Ground state of 7 logarithmic charges on the interval (0, 1) beside 2 fixed charges

7 classical unit charges move on the interval (0, 1), with the pair energy −ln|x − x′|. Each also has the energy U(x) = −ln|x| − ln|x − 1|, from a charge 1 fixed at 0 and a charge 1 fixed at 1. Find the lowest energy E₀, and how close small clusters come to it from below.

Bounds are rounded outwards (lower ones down, upper ones up). Gaps come from the printed bounds.

With the order fixed, every term is convex, so the energy lies above its tangent plane and a stationary point is that sector's minimum. Following Stieltjes, let y = Π(x − x_i). The force on x_i from the other mobile charges is y″/(2y′), and must equal U′ = −1/x − 1/(x − 1). So (x² − x)y″ + (4x − 2)y′ vanishes at all 7 zeros of y, and is a multiple of y. The leading power fixes the factor as 70.

The operator acts as x ↦ 4x − 2, x² ↦ 10x² − 6x, x³ ↦ 18x³ − 12x², x⁴ ↦ 28x⁴ − 20x³, x⁵ ↦ 40x⁵ − 30x⁴, x⁶ ↦ 54x⁶ − 42x⁵, x⁷ ↦ 70x⁷ − 56x⁶. Matching powers from the top, each coefficient is the one before times −7/2, −7/5, −5/7, −5/13, −1/5, −1/11, −1/35, so y is proportional to the shifted Jacobi polynomial 1430x⁷ − 5005x⁶ + 7007x⁵ − 5005x⁴ + 1925x³ − 385x² + 35x − 1, with zeros at 0.05, 0.161, 0.318, 0.5, 0.682, 0.839, 0.95.

The energy needs only symmetric functions. The discriminant Π(x_i − x_j)² is 2⁻¹²·5⁻⁶·7⁷·11⁻⁷·13⁻⁹, while |y(0)| = 2⁻¹·5⁻¹·11⁻¹·13⁻¹ and |y(1)| = 2⁻¹·5⁻¹·11⁻¹·13⁻¹. So
E₀ = 8 ln 2 + 5 ln 5 − 3.5 ln 7 + 5.5 ln 11 + 6.5 ln 13,
which lies between 36.642276 and 36.642277.

Cluster bounds, for comparison. Averaging over all subsets of m charges, E is 42/(m(m − 1)) times the mean energy of a subset in the weaker field tU, with t = (m − 1)/6. The same equation gives a subset's minimum. The last column is the gap per pair, relative to the unit coupling.
m | t | polynomial | best positions | minimum | factor | lower bound | gap
2 | 1/6 | 10x² − 10x + 1 | 0.113, 0.887 | 1.02294 | 21 | 21.481 | 72%
3 | 1/3 | 26x³ − 39x² + 15x − 1 | 0.084, 0.5, 0.916 | 4.10995 | 7 | 28.769 | 37%
4 | 1/2 | 70x⁴ − 140x³ + 90x² − 20x + 1 | 0.069, 0.33, 0.67, 0.931 | 9.18636 | 7/2 | 32.152 | 21%
5 | 2/3 | 1334x⁵ − 3335x⁴ + 2990x³ − 1150x² + 175x − 7 | 0.061, 0.244, 0.5, 0.756, 0.939 | 16.28641 | 21/10 | 34.201 | 12%
6 | 5/6 | 11470x⁶ − 34410x⁵ + 39525x⁴ − 21700x³ + 5775x² − 660x + 22 | 0.055, 0.194, 0.391, 0.609, 0.806, 0.945 | 25.43310 | 7/5 | 35.606 | 4.9%